Critical couplings of the finite-range well r⁴(1 − r³) in four dimensions, from Birman–Schwinger traces

In the continuum in four dimensions, H = −∇² − g v(r) (ħ = 1, mass ½), with v(r) = r⁴(1 − r³) for r < 1 and v = 0 beyond. Bound states with ℓ = 0 appear at couplings g₁ < g₂ < …. Bound the first two from the sums Tₙ = Σⱼ gⱼ⁻ⁿ, then repeat for ℓ = 1 and for ℓ = 2.

Bounds are rounded outwards (lower ones down, upper ones up). Percentages come from the printed numbers.

At zero energy the radial function is f, with f″ + 3f′/r = −g v f and f(0) = 1. It joins 1/r² at r = 1 when the Jost function D(g) = f(1) + f′(1)/2 vanishes. In f = Σ(−g)ⁿfₙ, with f₀ = 1, the step from v fₙ to fₙ₊₁ turns r^p into r^(p+2)/((p + 2)(p + 4)). With D = Σ(−g)ⁿdₙ, so that dₙ₊₁ = ∫₀¹ r v fₙ dr/2:

v f₀ = r⁴ − r⁷
f₁ = r⁶/48 − r⁹/99
d₁ = 1/12 − 1/18 = 1/36 ≈ 0.02777778
v f₁ = r¹⁰/48 − 49r¹³/1584 + r¹⁶/99
f₂ = r¹²/8064 − 49r¹⁵/403920 + r¹⁸/35640
d₂ = 1/1152 − 49/47520 + 1/3564 = 67/570240 ≈ 0.0001174944
d₃ = 2011/10260214272, d₄ ≈ 1.742503×10⁻¹⁰

Decimals are shown rounded, and later steps use unrounded values. D is the determinant Π(1 − g/gⱼ) of a positive kernel, so T₁ = d₁, T₂ = d₁T₁ − 2d₂, and so on by Newton's identities:

T₂ = 1/1296 − 67/285120 = 17/31680 ≈ 0.0005366162
T₃ = 17/1140480 − 67/20528640 + 2011/3420071424 = 1291/105557760 ≈ 0.00001223027
T₄ ≈ 3.3972975×10⁻⁷ − 6.304939×10⁻⁸ + 5.44444×10⁻⁹ − 6.9700×10⁻¹⁰ ≈ 2.814278×10⁻⁷

Positivity means Tₙ^(−1/n) < g₁ < Tₙ₋₁/Tₙ. By Bonferroni's inequalities, the first zero of D cut off at order n is a lower bound for odd n and an upper one for even n. A validated node count gives 43.417902 < g₁ < 43.417903, and brackets give each printed bound's relative error, from the middle of that interval.

n | Tₙ^(−1/n) | Tₙ₋₁/Tₙ | zero at order n
1 | 36.0 (17%) | none | 36.0 (17%)
2 | 43.16 (0.59%) | 51.8 (19%) | 44.31 (2.1%)
3 | 43.403 (0.034%) | 43.88 (1.1%) | 43.385 (0.076%)
4 | 43.4168 (0.0025%) | 43.458 (0.092%) | 43.41869 (0.0018%)

Four traces also define a 2×2 Ritz problem, (T₁ − gT₂)(T₃ − gT₄) = (T₂ − gT₃)², or g² − 871.6626g + 35973.89 = 0. Its roots G₁ ≈ 43.4348 and G₂ ≈ 828.23 give g₁ ≤ 43.435, 2.3 times closer than T₃/T₄, and g₂ ≤ 829. Taking G₂⁻⁴ ≈ 2.13×10⁻¹² out of T₄ raises that trace's bound from 43.41684 to g₁ ≥ 43.41692, which removes 7.5% of its error. Taking G₁⁻² ≈ 0.00053006 out of T₂ gives g₂ ≥ 390, which is 11% below the node count's g₂ ≈ 438.81.

For ℓ = 1, the divisor is (p + 2)(p + 6) and D = f(1) + f′(1)/4:
v f₀ = r⁴ − r⁷
f₁ = r⁶/60 − r⁹/117
d₁ = 1/24 − 1/36 = 1/72 ≈ 0.01388889
v f₁ = r¹⁰/60 − 59r¹³/2340 + r¹⁶/117
f₂ = r¹²/11520 − 59r¹⁵/666900 + r¹⁸/46332
d₂ = 1/2880 − 59/140400 + 1/8424 = 77/1684800 ≈ 0.00004570275
d₃ ≈ 6.556363×10⁻⁸, d₄ ≈ 5.237193×10⁻¹¹
T₂ = 1/5184 − 77/842400 = 19/187200 ≈ 0.0001014957
T₃ = 19/13478400 − 77/121305600 + 139627/709880371200 = 131/134830080 ≈ 9.715933×10⁻⁷
T₄ ≈ 1.3494351×10⁻⁸ − 4.638634×10⁻⁹ + 9.10606×10⁻¹⁰ − 2.09488×10⁻¹⁰ ≈ 9.556835×10⁻⁹
Then g² − 1313.143g + 122880.1 = 0, so 101.140 ≤ g₁ ≤ 101.41 and, from T₂, 484 ≤ g₂ ≤ 1212.

For ℓ = 2, the divisor is (p + 2)(p + 8) and D = f(1) + f′(1)/6:
v f₀ = r⁴ − r⁷
f₁ = r⁶/72 − r⁹/135
d₁ = 1/36 − 1/54 = 1/108 ≈ 0.009259259
v f₁ = r¹⁰/72 − 23r¹³/1080 + r¹⁶/135
f₂ = r¹²/15552 − 23r¹⁵/340200 + r¹⁸/58320
d₂ = 1/5184 − 23/97200 + 1/14580 = 29/1166400 ≈ 0.00002486283
d₃ = 289/9258883200, d₄ ≈ 2.259459×10⁻¹¹
T₂ = 1/11664 − 29/583200 = 7/194400 ≈ 0.00003600823
T₃ = 7/20995200 − 29/125971200 + 289/3086294400 = 1/5080320 ≈ 1.968380×10⁻⁷
T₄ ≈ 1.822574×10⁻⁹ − 8.952664×10⁻¹⁰ + 2.890117×10⁻¹⁰ − 9.037834×10⁻¹¹ ≈ 1.125941×10⁻⁹
Then g² − 1856.333g + 292545.2 = 0, so 172.63 ≤ g₁ ≤ 173.9 and, from T₂, 583 ≤ g₂ ≤ 1683.

In these two cases node counts give g₁ ≈ 101.165 and 172.78, and g₂ ≈ 572.01 and 718.20, so g₂/g₁ goes from 10.1 to 5.65 and 4.16. Bargmann's 1/T₁ now falls short of g₁ by 29% and 37%, and T₂^(−1/2) by 1.9% and 3.5%. Since 173.9 < 390, the first ℓ = 2 level binds before the second ℓ = 0 level.